Bounds on the lowest ²E₁′ and ⁴A₂′ levels of H₆³⁺ (centred pentagon, R = 1.25 bohr)

Three electrons move in the continuum around fixed nuclei: H(2), H(3), H(4), H(5) and H(6) go round a regular pentagon, at a distance R from H(1) at its centre, where R = 1.25. In atomic units Ĥ = h₁ + h₂ + h₃ + 1/r₁₂ + 1/r₁₃ + 1/r₂₃, with h = −∇²/2 − 1/r_H(1) − 1/r_H(2) − 1/r_H(3) − 1/r_H(4) − 1/r_H(5) − 1/r_H(6). Energies omit the nuclear repulsion, 5·1/1.25 + 5·1/1.469 + 5·1/2.378 ≈ 9.506. The point group is D5h, with H(1) at (0, 0, 0) and H(2) at (1.25, 0, 0) and the others placed by symmetry. In each of the sectors ²E₁′ (transforming like x) and ⁴A₂′, the levels are E₀ ≤ E₁ ≤ …, with each multiplet counted once. Enclose E₀.

Bounds are rounded outwards (lower ones and ρ down, upper ones up). Percentage gaps come from the printed numbers.

The simplest bound unites the centres. With the hydrogen-like g_A = −∇²/2 − 6/r_A, h = (1/6)g_H(1) + (1/6)g_H(2) + (1/6)g_H(3) + (1/6)g_H(4) + (1/6)g_H(5) + (1/6)g_H(6), so dropping the repulsion and filling each g's shells gives at least −40.5 for doublets (1s² 2s) and −27 for quartets (1s 2s 2p). The states of h below −0.89 are counted by the eigenvalues above 1 of its Birman–Schwinger kernel. Expanding that in 1224 Sturmians, with a bound on the rest, shows that eigenvalue number 29 is at most 0.966, so there are only 28: 5×a₁′ + 4×e₁′ + 3×a₂″ + 3×e₂′ + 2×e₁″ + e₂″. Gaussian orbitals |i⟩ approximate those, and 2×a₁′ + 2×e₂′ + e₁″ + e₁′ more allow for correlation. Bounds on their residuals prove h ≥ Σ eᵢ|i⟩⟨i| − 0.89(1 − P), where P projects on all 38. These are the main ones used below, with their radius about the centre of charge, their mean inverse distance from each kind of centre (which shows where they sit) and their e:

orbital | √⟨r²⟩ | ⟨1/r_H(1)⟩ | ⟨1/r_H(2)⟩ | e
1a₁′ | 1.07 | 1.39 | 0.80 | −4.271
1e₁′ | 1.50 | 0.81 | 0.77 | −3.144
1a₂″ | 1.67 | 0.75 | 0.58 | −2.452
2a₁′ | 2.02 | 0.94 | 0.59 | −2.226
1e₂′ | 1.9 | 0.62 | 0.68 | −2.134
1e₁″ | 2.3 | 0.52 | 0.48 | −1.688
2e₁′ | 3.0 | 0.45 | 0.42 | −1.529
3e₁′ | 3.4 | 0.35 | 0.34 | −1.074

Without repulsion a configuration has its bare energy, the sum of its e. Bazley's projection restores part of the repulsion: by Cauchy–Schwarz, 1/r₁₂ is at least the operator that is (Q r₁₂ Q)⁻¹ on a set Q of orbital pairs and 0 elsewhere. One use of it is to split Ĥ into pairs, as half the sum of hᵢ + hⱼ + 2/rᵢⱼ. Each term is then above −6.329 (³E₁′) as a triplet and −6.989 (¹A₁′) as a singlet. That gives (3/4)(−6.329 − 6.989) ≥ −9.989 for doublets, which have on average 3/2 pairs of each kind, and (3/2)(−6.329) ≥ −9.494 for quartets, whose three pairs are all triplets. With the three projected repulsions kept together, a state with an electron outside P is only known to lie above the other two electrons' bound plus that electron's −0.89. That is a ceiling on the bounds, at −7.716 − 0.89 = −8.606 for doublets and −6.856 − 0.89 = −7.746 for quartets. With all pairs in Q, the sectors with the lowest bounds are:

sector | lowest configuration | bare | configurations | E₀ ≥
²E₁′ | (1a₁′)² 1e₁′ | −4.271 − 4.271 − 3.144 = −11.686 | 1965 | −9.668
²A₂″ | (1a₁′)² 1a₂″ | −4.271 − 4.271 − 2.452 = −10.994 | 927 | −9.080
²A₁′ | (1a₁′)² 2a₁′ | −4.271 − 4.271 − 2.226 = −10.768 | 1075 | −8.935
²E₂′ | (1a₁′)² 1e₂′ | −4.271 − 4.271 − 2.134 = −10.676 | 1957 | −8.890
²A₂′ | 1a₁′ (1e₁′)² | −4.271 − 3.144 − 3.144 = −10.559 | 900 | ceiling
⁴A₂′ | 1a₁′ (1e₁′)² | −4.271 − 3.144 − 3.144 = −10.559 | 464 | −8.923
⁴E₁″ | 1a₁′ 1e₁′ 1a₂″ | −4.271 − 3.144 − 2.452 = −9.867 | 806 | −8.287
⁴E₁′ | 1a₁′ 1e₁′ 2a₁′ | −4.271 − 3.144 − 2.226 = −9.641 | 884 | −8.142
⁴E₂′ | 1a₁′ 1e₁′ 1e₂′ | −4.271 − 3.144 − 2.134 = −9.549 | 878 | −8.079
⁴A₂″ | 1a₁′ 1e₁′ 1e₁″ | −4.271 − 3.144 − 1.688 = −9.103 | 416 | ceiling

The next bare energies in ²E₁′ are (1a₁′)² 2e₁′ at −10.071, 1a₁′ 1e₁′ 2a₁′ at −9.641 and (1a₁′)² 3e₁′ at −9.616. The next bare energies in ⁴A₂′ are 1a₁′ 1e₁′ 2e₁′ at −8.944, 1a₁′ (1e₂′)² at −8.539 and (1e₁′)² 2a₁′ at −8.514. With Q limited to pairs of the lowest orbitals (34 s in all), the ceiling and the first two levels' bounds are:

orbitals | ²E₁′ ceiling | E₀ ≥ | E₁ ≥ | ⁴A₂′ ceiling | E₀ ≥ | E₁ ≥
3 | −8.680 | −9.816 | −9.320 | −7.793 | −9.036 | −8.541
4 | −8.675 | −9.811 | −9.315 | −7.793 | −9.036 | −8.541
5 | −8.646 | −9.777 | −9.286 | −7.777 | −9.014 | −8.541
9 | −8.644 | −9.749 | −9.284 | −7.770 | −8.981 | −8.410
13 | −8.637 | −9.728 | −8.822 | −7.762 | −8.964 | −7.947
20 | −8.631 | −9.719 | −8.816 | −7.760 | −8.957 | −7.945
28 | −8.629 | −9.712 | ceiling | −7.757 | −8.952 | ceiling
33 | −8.616 | −9.693 | ceiling | −7.754 | −8.940 | ceiling
38 | −8.606 | −9.668 | ceiling | −7.746 | −8.923 | ceiling

For a normalized ψ of K symmetrized correlated Gaussians, λ = ⟨Ĥ⟩ is an upper bound and r = (Ĥ − λ)ψ is the residual. If λ < ρ ≤ E₁, then (Ĥ − E₀)(Ĥ − ρ) ≥ 0, which gives Temple's E₀ ≥ λ − ‖r‖²/(ρ − λ). Even with half its kinetic energy, h is certified to stay above −5.1. So with T the electrons' kinetic energy and any s > 0, Ĥ + c ≥ (T + s)/2 for c = 15.3 + s/2. Dividing the product by Ĥ + c discounts the residual's short wavelengths, and gives the weighted bound E₀ ≥ λ − μ(ρ + c)/(ρ − λ) for a certified μ ≥ 2⟨r|(T + s)⁻¹|r⟩. Both norms are rounded up far enough to cover the rounding of λ.

²E₁′ has ρ = −8.606, s = 2 and c = 16.3:

K | λ | ‖r‖² | μ | Temple's bound | weighted bound | seconds
1 | −9.374 | 3.06 | 0.374 | −13.36 | −13.121 | 0.3
2 | −9.483 | 2.73 | 0.236 | −12.60 | −11.554 | 0.5
4 | −9.534 | 2.25 | 0.134 | −11.96 | −10.645 | 1.3
8 | −9.582 | 1.40 | 0.0527 | −11.02 | −9.998 | 3.9
16 | −9.598 | 1.06 | 0.0249 | −10.67 | −9.792 | 12
32 | −9.6063 | 0.612 | 0.00967 | −10.219 | −9.6807 | 40
64 | −9.6094 | 0.367 | 0.00280 | −9.976 | −9.6309 | 170

In the last row ρ − λ = 1.0034, so the weighted bound subtracts 0.00280·7.694/1.0034 ≤ 0.0215.

⁴A₂′ has ρ = −7.746, s = 2 and c = 16.3:

K | λ | ‖r‖² | μ | Temple's bound | weighted bound | seconds
1 | −8.751 | 2.62 | 0.255 | −11.36 | −10.922 | 0.3
2 | −8.831 | 2.00 | 0.126 | −10.68 | −9.825 | 0.6
4 | −8.875 | 1.34 | 0.0501 | −10.07 | −9.255 | 1.7
8 | −8.892 | 0.990 | 0.0206 | −9.756 | −9.046 | 4.4
16 | −8.8998 | 0.552 | 0.00626 | −9.379 | −8.9463 | 15
32 | −8.9019 | 0.282 | 0.00169 | −9.146 | −8.9145 | 50
64 | −8.90250 | 0.173 | 0.000440 | −9.053 | −8.90576 | 220

In the last row ρ − λ = 1.15650, so the weighted bound subtracts 0.000440·8.554/1.15650 ≤ 0.00326.

Here are the lower bounds together. In brackets is each one's gap to the best upper bound, relative to the ionization energy (the ion's ground energy, from a separate trial function, less this level's upper bound: −7.682 + 9.609 = 1.927 for ²E₁′) and the mean electron repulsion (1.567 for ⁴A₂′).

method | ²E₁′ | ⁴A₂′
united centres | −40.5 (1603%) | −27 (1155%)
bare | −11.686 (108%) | −10.559 (106%)
pairs | −9.989 (20%) | −9.494 (38%)
Bazley, 38 orbitals | −9.668 (3.0%) | −8.923 (1.3%)
Temple | −9.976 (19%) | −9.053 (9.6%)
weighted | −9.6309 (1.1%) | −8.90576 (0.21%)
E₀ ∈ | [−9.6309, −9.6094] | [−8.90576, −8.90250]

⁴A₂′ − ²E₁′ is in [0.70364, 0.72840], and the first row whose bound on ⁴A₂′ proves that order is "pairs". Adding at least 9.505 for the centres puts ²E₁′ above −0.126, at least 1.374 above separated ground-state H + H + H + H⁺ + H⁺ + H⁺ (−1/2 − 1/2 − 1/2 = −1.5). Adding at least 9.505 for the centres puts ⁴A₂′ above 0.599, at least 2.099 above separated ground-state H + H + H + H⁺ + H⁺ + H⁺. The lowest doublet is ²E₁′, as the same methods give ²A₂″ ≥ −9.080, ²A₁′ ≥ −8.935, ²E₂′ ≥ −8.890 and at least −8.606 in every other sector. The lowest quartet is ⁴A₂′, as the same methods give ⁴E₁″ ≥ −8.287, ⁴E₁′ ≥ −8.142, ⁴E₂′ ≥ −8.079 and at least −7.746 in every other sector. The last trial functions have these means, which are not bounds (Σ runs over the electrons or their pairs, and equivalent centres are averaged):

state | kinetic energy | r₁₂ | Σ1/rᵢⱼ | Σ1/r_H(1) | Σ1/r_H(2)
²E₁′ | 3.135 | 1.94 | 1.895 | 3.170 | 2.294
⁴A₂′ | 3.639 | 2.17 | 1.567 | 2.751 | 2.271